Moment hierarchy for the spin-1/2 Heisenberg model on a 2/7-depleted simple cubic lattice, J = (0.5, 0.4, 1, 1)

Spins 1/2 sit on an infinite simple cubic lattice with 2/7 of its sites removed. Its 3D cell has five sites (A1, A2, B1, B2, C), and B2(1,0,0) is B2 shifted by (1,0,0) cells. Each cell's ten bonds form four symmetry classes:
class 1, J₁ = 0.5: A1–B2, A1–B2(1,0,0), A2–B1, A2–B1(−1,0,0) (making chains)
class 2, J₂ = 0.4: A1–A2(0,−1,0), A1–A2(1,−1,0) (making chains)
class 3, J₃ = 1: B1–C, B2–C(0,−1,1) (making three-site paths)
class 4, J₄ = 1: A1–B1, A2–B2 (making dimers)
H = Σ J Sᵢ·Sⱼ counts each bond once, with ħ = 1. Bound the ground-state energy per site, e.

Bounds and proved ranges are rounded outwards (lower ends down, upper ends up), and a tiny safety margin can shift even round values. Gaps and percentages come from the printed numbers.

Let c₁, c₂, c₃, c₄ be the means of ⟨S·S⟩ over each class. Then e = 0.4 c₁ + 0.16 c₂ + 0.4 c₃ + 0.4 c₄. Squares give a first bound. Their four-spin terms cancel by S×S = iS, and an unbonded pair is given its extreme S·S.
Let S be A1's spin, and L₁ the sum over B2, B2(1,0,0), L₂ the sum over A2(0,−1,0), A2(1,−1,0) and L₄ the spin of B1. For U = −2.6 S − 0.2 L₁ − 0.4 L₂ − 0.5 L₄ + iS×(0.4 L₁ + 0.9 L₂ + L₄) and V = 1.3 + S·(0.4 L₁ + 0.9 L₂ + L₄),
  0 ≤ U†·U + V² = 6.76 + 3.84 S·L₁ + 7.57 S·L₂ + 8.4 S·L₄ + 0.16 L₁² + 0.7 L₁·L₂ + 0.8 L₁·L₄ + 0.7675 L₂² + 1.75 L₂·L₄ + L₄².
On average S·L₁ = 2c₁, S·L₂ = 2c₂, S·L₄ = c₄, L₁² ≤ 2, L₁·L₂ ≤ 1, L₁·L₄ ≤ 0.5, L₂² ≤ 2, L₂·L₄ ≤ 0.5 and L₄² = 0.75, so 7.68 c₁ + 15.14 c₂ + 8.4 c₄ ≥ −11.34.
Let S be B1's spin, and L₁ the sum over A2, A2(1,0,0), L₃ the spin of C and L₄ the spin of A1. For U = −2.2 S − 0.2 L₁ − 0.5 L₃ − 0.4 L₄ + iS×(0.4 L₁ + L₃ + 0.9 L₄) and V = 1.1 + S·(0.4 L₁ + L₃ + 0.9 L₄),
  0 ≤ U†·U + V² = 4.84 + 3.2 S·L₁ + 6.8 S·L₃ + 6.17 S·L₄ + 0.16 L₁² + 0.8 L₁·L₃ + 0.7 L₁·L₄ + L₃² + 1.75 L₃·L₄ + 0.7675 L₄².
On average S·L₁ = 2c₁, S·L₃ = c₃, S·L₄ = c₄, L₁² ≤ 2, L₁·L₃ ≤ 0.5, L₁·L₄ ≤ 0.5, L₃² = 0.75, L₃·L₄ ≤ 0.25 and L₄² = 0.75, so 6.4 c₁ + 6.8 c₃ + 6.17 c₄ ≥ −7.673125.
Let S be C's spin, and L₃ the sum over B1, B2(0,1,−1). For U = −2S − 0.5 L₃ + iS×L₃ and V = 1 + S·L₃,
  0 ≤ U†·U + V² = 4 + 6S·L₃ + L₃².
On average S·L₃ = 2c₃ and L₃² ≤ 2, so 12c₃ ≥ −6.
Multiplying by 0.01057, 0.04982 and 0.005103 and adding gives e ≥ −0.53276 + R, with the remainder R = −0.00003 c₁ − 0.00003 c₂ − 0.00002 c₃ + 0.00383 c₄ (rounded away from zero). Since c₁ ≤ 1/4, c₂ ≤ 1/4, c₃ ≤ 1/4 and c₄ ≥ −3/4, R ≥ −0.0029. So e ≥ −0.5357.

Any state bounds e from above. These repeat a unit along the given cell vectors, perhaps with commuting or disjoint gates on top, so that interval arithmetic can evaluate them on the infinite lattice.
optimized unit | repeated by | e ≤
ten unentangled spins | (1,0,0) (1,−1,1) (0,2,0) | −0.34 + 10⁻⁶
ten spins with 20 commuting gates exp(−iθSᶻSᶻ), one a bond, in local axes | (1,0,0) (1,−1,1) (0,2,0) | −0.4563
two 10-site clusters | (2,0,0) (1,−1,1) (0,1,1) | −0.4503
two 10-site clusters joined by four 4-site gates | (2,0,0) (1,−1,1) (0,2,0) | −0.4637

The matrix ⟨P†Q⟩ over any list of operators is positive semidefinite in every state. A ground state averaged over symmetries keeps its energy, so entries can be equated under translations and 4 point operations, and many vanish or coincide by spin symmetries and time reversal. Optimizing over the remaining entries, or moments, is a semidefinite program, whose dual certificate is verified in interval arithmetic. Lists are centred on A1, B1 and C, with 1 included, and reach is the sum of an operator's sites' distances from the centre, in bonds. For example, with A1, B2, A2(0,−1,0) as sites 0 to 2, the matrix's real part, summed over components, includes
P \ Q | S₀ | S₁ | S₂ | iS₀×S₁ | iS₀×S₂
S₀ | 3/4 | c₁ | c₂ | −c₁ | −c₂
S₁ | c₁ | 3/4 | ⟨S₁·S₂⟩ | c₁ | 0
S₂ | c₂ | ⟨S₁·S₂⟩ | 3/4 | 0 | c₂
iS₀×S₁ | −c₁ | c₁ | 0 | 3/8 − (1/2)c₁ | (1/2)⟨S₁·S₂⟩
iS₀×S₂ | −c₂ | 0 | c₂ | (1/2)⟨S₁·S₂⟩ | 3/8 − (1/2)c₂

rung | operators added (how many at each centre) | moments | e ≥ | relative gap to −0.4637 | uncertified c₁, c₂, c₃, c₄ | seconds
1 | Sᵢ to reach 1 (6+5+3) | 14 | −1.0201 | 120% | −0.750, −0.750, −0.750, −0.750 | <0.1
2 | Sᵢ to reach 3 (38+38+27) | 176 | −1.0201 | 120% | −0.750, −0.750, −0.750, −0.750 | <0.1
3 | Sᵢ·Sⱼ on bonds to reach 3 (22+17+8) | 262 | −0.6848 | 48% | −0.451, −0.506, −0.576, −0.483 | 0.1
4 | Sᵢ×Sⱼ on bonds to reach 3 (22+17+8) | 430 | −0.5076 | 9.5% | −0.262, −0.293, −0.454, −0.436 | 0.2
5 | rank-2 SᵢSⱼ on bonds to reach 3 (22+17+8) | 430 | −0.5076 | 9.5% | −0.262, −0.293, −0.454, −0.436 | 0.2
6 | products of spins two steps apart to reach 2 (66+48+21) | 1062 | −0.4988 | 7.6% | −0.248, −0.296, −0.452, −0.428 | 0.8
7 | three-spin products to reach 2 (40+24+4) | 1271 | −0.4973 | 7.2% | −0.250, −0.292, −0.445, −0.431 | 1
8 | Sᵢ·Sⱼ on bonds to reach 5 (51+49+32); Sᵢ×Sⱼ on bonds to reach 5 (51+49+32); rank-2 SᵢSⱼ on bonds to reach 5 (51+49+32); three-spin products to reach 4 (128+88+28) | 4239 | −0.4909 | 5.9% | −0.252, −0.287, −0.432, −0.428 | 24
Rank 2 is the symmetric traceless part of the tensor product, and pairs two steps apart get all three products. Three-spin products live on connected triples, as Sᵢ(Sⱼ·Sₖ) and Sᵢ·(Sⱼ×Sₖ). The levels of a two-arm star require 2c₂ ≥ −1, but rungs 1, 2 and 3 have −1.500, −1.500 and −1.012. Rung 4 has −0.586.

Starting from rung 7's −0.4973, each group of operators is either dropped or extended by one shell, and the extensions' gains were used to choose rung 8:
operators | e ≥ if dropped | next reach (how many) | moments | e ≥ if extended
Sᵢ | −0.5095 | 4 (74+76+65) | 2402 | −0.4951
Sᵢ·Sⱼ on bonds | −0.4975 | 5 (51+49+32) | 1834 | −0.4964
Sᵢ×Sⱼ on bonds | −0.5061 | 5 (51+49+32) | 2391 | −0.4933
rank-2 SᵢSⱼ on bonds | −0.4973 | 5 (51+49+32) | 2954 | −0.4973
products of spins two steps apart | −0.5034 | not run | – | –
three-spin products | −0.4988 | 3 (108+76+28) | 1860 | −0.4936
Dropping Sᵢ costs most, 0.0122 or 36% of that rung's gap. Of the extensions that were run, that of Sᵢ×Sⱼ on bonds gains most, 0.004 or 12% of that rung's gap. Adding Sᵢ·Sⱼ on bonds gained 0.3353 at first, but only 0.0002 of that is lost by dropping them now.

Rung 8 raises the −0.5357 worked out above to −0.4909, with a separate certificate that isn't printed. So −0.4909 ≤ e ≤ −0.4637, which is 0.1237 to 0.1509 below the unentangled state's −0.34. Quantum Monte Carlo on 960 sites at temperature 1/40 gives an uncertified −0.4732 ± 0.0001, 65% of the way from the lower bound to the upper. Minimizing and maximizing a mean under rung 7 and e ≤ −0.4637 bounds it too.
symmetry-averaged mean | rung 8, uncertified | best trial state | proved range
c₁ | −0.252 | −0.244 | −0.374 to −0.089
c₂ | −0.287 | −0.173 | −0.408 to −0.043
c₃ | −0.432 | −0.412 | not run
c₄ | −0.428 | −0.434 | −0.602 to −0.222
S·S on A1–A2 (2 steps) | 0.213 | not run | ≥ −0.002
S·S on A1–A1(1,0,0) (2 steps) | 0.191 | not run | ≥ −0.124
S·S on A1–A1(0,1,0) (3 steps) | −0.203 | not run | ≥ −0.479
S·S on A1–B1(1,0,0) (3 steps) | −0.166 | not run | not run
S·S on A1–A2(−1,0,0) (4 steps) | 0.195 | not run | not run

At other values of the spin S, rung 7 and a state with commuting gates, its repeating unit and angles chosen afresh for each row, give these bounds, beside the rung's uncertified means, all divided by S²:
S | e/S² ≥ | e/S² ≤ | relative gap | c₁ | c₂ | c₃ | c₄ | S·S on A1–A2
1 | −1.6509 | −1.5721 | 5.0% | −1.03 | −1.06 | −1.37 | −1.31 | 0.93
3/2 | −1.5478 | −1.4975 | 3.4% | −1.02 | −1.04 | −1.23 | −1.20 | 0.96
2 | −1.4985 | −1.4617 | 2.5% | −1.02 | −1.03 | −1.17 | −1.14 | 0.97
5/2 | −1.4697 | −1.4406 | 2.0% | −1.02 | −1.02 | −1.14 | −1.11 | 0.97
3 | −1.4508 | −1.4268 | 1.7% | −1.01 | −1.02 | −1.11 | −1.09 | 0.98